Is there a gap in a qutrit chain with the moves 01 ↔ 20, 02 ↔ 10 and 21 ↔ 22?

Each site of an infinite chain has the states |0⟩, |1⟩, |2⟩, and H = Σhᵢ, where hᵢ acts on 2 consecutive sites as 3P₁ + 3P₂ + 2P₃ + P₄, with orthogonal projectors on
P₁: 3|01⟩ − |20⟩
P₂: |02⟩ − |10⟩
P₃: 2|21⟩ − |22⟩
P₄: |12⟩
Bound Δ, the infimum of the positive spectrum over all finite defects and domain walls between zero-energy states.

All bounds are rounded outwards (lower ones down, upper ones up). The percentage width comes from the printed bounds, as does the percentage after “at least”, which is rounded down.

The moves conserve the count N(1) + N(2). Up to period 3, the repeating patterns on which no term acts are 0 and 1.

Upper bounds. H maps a finite defect in such patterns only to other shapes and positions of it, and any positive level among these is at least Δ (z is the Bloch phase per step, tried at ±1). A search of hundreds of defects for low levels gave these examples:
- …000 1 000… and …000 2 000… form a closed class, which travels in steps of 2. On it 10H = [[42,−9−15z⁻¹], [−9−15z,18]]. At z = 1 the lowest level is (15 − 6√5)/5 ≤ 0.3168.
- …111 000… reaches more than 1000 shapes. Keeping 3, 10, 40, 200, 1000 of them, always adding the narrowest neighbour (widths up to 3, 4, 5, 6, 7), and minimizing ⟨H²⟩/⟨H⟩, which ignores zero modes, gives Δ ≤ 1.26, 0.672, 0.461, 0.336, 0.262.

On 3 sites, h₁+h₂ splits the strings on which it acts into connected classes:
001 020 100: [[27,−9,0], [−9,18,−15], [0,−15,15]]/10, characteristic polynomial x(20x² − 120x + 171), eigenvalues 0, (30 − 3√5)/10, (30 + 3√5)/10
002 010 200: [[15,−15,0], [−15,42,−9], [0,−9,3]]/10, characteristic polynomial x(20x² − 120x + 99), eigenvalues 0, (30 − 9√5)/10, (30 + 9√5)/10
011 012 201 202 210 220: [[27,0,−9,0,0,0], [0,37,0,−9,0,0], [−9,0,30,0,0,−9], [0,−9,0,18,−15,0], [0,0,0,−15,31,−8], [0,0,−9,0,−8,7]]/10, eigenvalues 0.0116, 0.838, 2.12, 3.55, …
021 022 101 102 110 120: [[31,−8,−15,0,0,0], [−8,19,0,−15,0,0], [−15,0,42,0,0,−9], [0,−15,0,30,−15,0], [0,0,0,−15,15,0], [0,0,−9,0,0,13]]/10, characteristic polynomial 400x⁶ − 6000x⁵ + 32960x⁴ − 81600x³ + 90927x² − 37773x + 1458, eigenvalues 0.0429, 0.915, 1.46, 2.55, …
112: 1
121 122: [[13,−4], [−4,7]]/5, eigenvalues 1, 3
211 212 221 222: [[8,0,−4,0], [0,13,0,−4], [−4,0,10,−4], [0,−4,−4,4]]/5, characteristic polynomial 125x⁴ − 875x³ + 1950x² − 1400x + 128, eigenvalues 0.106, 1.19, 2.61, 3.09

Lower bounds. Let εₘ be the least nonzero level of m consecutive terms with open ends. Terms more than 1 apart commute, so their products are ≥ 0, and ‖h‖ ≤ 3. Squaring the block and adding its translates, as Knabe did, then gives Δ ≥ (mεₘ − 3)/(m − 1), which no length below makes positive. More flexibly, a semidefinite program makes Σᵢⱼhᵢhⱼ/(m − |i − j|) − γΣhᵢ/m + Y⊗1 − 1⊗Y ≥ 0 on the block, where Y acts on the excited states of m − 1 terms, within each class of strings that they connect. Over all translates Y cancels and only distant products are missing, so H² ≥ γH and Δ ≥ γ.
m | largest matrix | εₘ ≥ | in the class of | unknowns in Y | γ | seconds
2 | 6 | 0.0116 | 011 | 4 | fails (≈ −1.9) | 0.03
3 | 16 | 0.0107 | 0021 | 62 | fails (≈ −0.064) | 0.05
4 | 40 | 0.0105 | 00011 | 490 | 0.102 | 0.3
5 | 120 | 0.0104 | 000021 | 3906 | 0.145 | 15

What mattered at m = 4. Each version of that inequality is limited by a worst block state (uncertified), whose products at distance 0, 1, … add up to about the best γ, in units of its energy. With Y = 0 it has 34, 58, 7, 1% of its energy on successive terms, whereas Y forces equal shares.
version | % of its energy in the leading parts of h | products by distance | γ
Y = 0 | P₂: 34, P₃: 31, P₁: 27, P₄: 8 | 2.532, −3.588, 0.463, 0.005 | none
no products beyond distance 1 | P₂: 49, P₃: 25, P₄: 16, P₁: 10 | 2.419, −2.874 | none
full | P₂: 54, P₃: 24, P₄: 15, P₁: 7 | 2.467, −2.729, 0.330, 0.035 | 0.102

So 0.145 ≤ Δ ≤ 0.262, a width of 45% of the upper bound. The level ε₅ ≤ 0.0105, with 24, 73, 2, 1, ≈0% of its energy on successive terms, lies at least 92% below Δ: the ends put it inside the bulk gap.